The Lipkin–Meshkov–Glick model with 30 fermions: bounds from sums of squares

30 fermions occupy two 30-fold levels a distance 30 apart, in the multiplet of largest quasi-spin. They have the pair-scattering term −(S₊² + S₋²)/2, an exchange term 2 (S_x² + S_y²) and a one-body mixing −1.5 S_x. On the 31 states of S = 15, with [S_x, S_y] = iS_z,
H = S_x² + 3 S_y² − 1.5 S_x + 30 S_z.
Bound the lowest eigenvalue E.

Bounds are rounded outwards (lower ones down, upper ones up). Gaps and percentages come from the printed numbers, unless stated otherwise.

A coherent state along the unit vector n has ⟨S_x²⟩ = 217.5 n_x² + 7.5, so ⟨H⟩ = 217.5 n_x² + 652.5 n_y² − 22.5 n_x + 450 n_z + 30. At n = (0.03, 0, −√0.9991), E ≤ −420.27. At the unrounded minimum the curvatures of ⟨H⟩/S are 58.99 and 117.0, so harmonic fluctuations would lower its −420.286 by (√117.0 − √58.99)²/4, to −422.745 (uncertified). With m the projection on the unrounded best n, the states m = 14 and 13 lie 88.0 and 172 above m = 15, and |⟨15|H|13⟩| ≈ 20.9. Mixing m ≥ 13 gives E ≤ −422.780, m ≥ 11 gives E ≤ −422.881 and m ≥ 7 gives E ≤ −422.884.

Berezin–Lieb. H is an integral over coherent-state projectors, which resolve the identity, of a function found by S_x → 16 n_x and S_x² → 16·16.5 n_x² − 8. So E is at least that function's minimum on the sphere. The function is 264 n_x² + 792 n_y² − 24 n_x + 480 n_z − 32. Adding 237.6 (n² − 1) and completing squares, E ≥ −32 − 237.6 − 12²/501.6 − 240²/237.6 ≥ −512.32.

Real squares. Adding 0.97 times the Casimir S_x² + S_y² + S_z² = 240 gives H + 232.8 = 1.97 S_x² + 3.97 S_y² + 0.97 S_z² − 1.5 S_x + 30 S_z. Completing each square, E ≥ −232.8 − 0.75²/1.97 − 15²/0.97 ≥ −465.05. Equality would need the sharp values S_x ≈ 0.381, S_y = 0 and S_z ≈ −15.5, against ΔS_x ΔS_y ≥ |⟨S_z⟩|/2 ≈ 7.75.

Complex squares are positive too, and bring in the commutators:
A = 1.911 S_x − 2.7334 iS_y − 0.73325, A†A = 3.651921 S_x² + 7.47147556 S_y² − 2.8024815 S_x + 5.2235274 S_z + 0.5376555625,
B = 0.911 S_z − 0.0335 iS_y + 13.6333, B†B = 0.00112225 S_y² + 0.829921 S_z² − 0.0305185 S_x + 24.8398726 S_z + 185.86686889.
With 0.911 times the Casimir,
H + 218.64 = 1.911 S_x² + 3.911 S_y² + 0.911 S_z² − 1.5 S_x + 30 S_z = A†A/1.911 + B†B/0.911 + r S_y² − 0.73325²/1.911 − 13.6333²/0.911,
where r = 3.911 − 2.7334²/1.911 − 0.0335²/0.911 ≈ 4.8×10⁻⁵ > 0. So E ≥ −218.64 − 0.73325²/1.911 − 13.6333²/0.911 ≥ −422.947.

Diagonalization gives E ≤ −422.88460, which is about 2.60 below the best coherent state's −420.286. Gaps are shares of that 2.60. The ground state's unrounded moments give ⟨A†A/1.911⟩ ≈ 0.0017, ⟨B†B/0.911⟩ ≈ 0.060 and ⟨r S_y²⟩ ≈ 0.00025. The harmonic estimate is too high by 5.4%. The best sums of squares of polynomials of degree d in the spin give these bounds, beside the (uncertified) moments of their dual solutions. Each row has its own certificate, which isn't printed, so d = 1 can beat the rounded squares above.
d | operators | E ≥ | gap | ⟨S_x²⟩ | ⟨S_y²⟩ | ⟨S_z²⟩ | ⟨S_x⟩ | ⟨S_z⟩ | time
1 | 4 | −422.94620 | 2.4% | 10.85 | 5.23 | 223.92 | 0.38 | −14.96 | 20 ms
2 | 9 | −422.88461 | 0.00038% | 10.76 | 5.28 | 223.97 | 0.38 | −14.96 | 50 ms
exact | – | −422.88461 | – | 10.76 | 5.28 | 223.97 | 0.38 | −14.96 | –

For other spins, with the linear terms multiplied by S/15, the energy, that scale and each method's gap are below. The row S = 15 uses the figures above, and the others unrounded ones.
S | E ≤ | scale | Berezin–Lieb | real squares | d = 1 | d = 2
7/2 | −18.14 | 0.628 | 3563% | 1538% | 9.2% | 0.019%
15/2 | −98.88 | 1.31 | 3482% | 1597% | 4.6% | ≤0.01%
15 | −422.88 | 2.60 | 3440% | 1622% | 2.4% | 0.00038%
30 | −1746.30 | 5.17 | 3418% | 1635% | 1.2% | ≤0.01%
60 | −7094.84 | 10.3 | 3407% | 1641% | 0.60% | ≤0.01%